Casimir inequalities for the spin-(1, ½) Heisenberg sawtooth chain

Each cell n ∈ ℤ has spins aₙ and bₙ of lengths 1 and ½ (ħ = 1), and

H = Σₙ [4 (aₙ·bₙ + bₙ·aₙ₊₁) − 3 aₙ·aₙ₊₁].

Bound the ground-state energy per cell, e, in exact rationals by adding angular momenta.

Bounds and percentage ranges are rounded outwards (lower ends down, upper ends up), but a fraction's decimal after ≈ is rounded to the nearest. The gap and percentages come from the printed bounds.

Averaged over n, let x = ⟨aₙ·bₙ + bₙ·aₙ₊₁⟩/2 and y = ⟨aₙ·aₙ₊₁⟩, so that e = 8x − 3y. A block here is two groups of spins, with one coupling inside each and one between them. The pairs in a group of total length A add up to [A(A + 1) − Σs(s + 1)]/2, and groups of lengths A ≥ B have a scalar product in [−B(A + 1), AB]. A block's lowest level, averaged over its images under the lattice's symmetries, is a linear inequality on the means, and a linear program combines these.

Single bonds give x ≥ −1 and y ≤ 1, so e ≥ −8 − 3 = −11.

Blocks of three spins:
- b₁·(a₁ + a₂) ≥ −½×(2 + 1), so x ≥ −3/4 (the last optimum had −1).
Then e = 8x − 3y ≥ −6 − 3 = −9. An optimal point is x = −3/4, y = 1. Such blocks of four, five or six gain nothing in x and y alone.

All two-group blocks of up to six among seven consecutive spins (ordered a₁, b₁, a₂, …), with 9 unknowns, stay at −9.

From above, take products of blocks in which two groups at full length are coupled to their least total spin. The projection theorem gives the moments, and a bond between blocks has their product. Periods of 1, 2, 3 and 4 cells were searched.
- Single spins, repeated every cell: point a₁ up and b₁ down. Then x = −1/2 and y = 1, so e ≤ −7.
- Pairs: nothing lower was found.
- Up to five spins, repeated every three cells: couple a₂ + a₃ + a₄ (spin 3) with b₂ + b₃ (spin 1) to total spin 2, pointing up, so that, for example, ⟨a₂·b₂⟩ = −2/3, ⟨aᶻ₂⟩ = 8/9 and ⟨bᶻ₂⟩ = −1/3; point b₁ down. Then x = (−2×4/9 − 4×2/3)/6 = −16/27 and y = (64/81 + 2×1)/3 = 226/243, so e ≤ −610/81 ≈ −7.5309.

Numerically, locally translation-invariant density matrices on 9 spins certify e ≥ −8.540 (2 s for the best cluster tried), and a matrix-product state of bond dimension 32 certifies e ≤ −8.505 (0.5 s). The gap between the rational bounds −9 and −610/81 is 1.47, about 17% of |e| ≈ 8.505. By the numerical bounds, the rational lower bound's own error is 31 to 34% of that gap.

The matrix-product state has x = −0.717 and y = 0.923 (uncertified). Its excess over −9 is the sum of each inequality's slack times its multiplier:

inequality | slack | multiplier | product
x ≥ −3/4 | 0.033 | 8 | 0.264
y ≤ 1 | 0.077 | 3 | 0.231

These products, from the rounded means, add up to 0.495.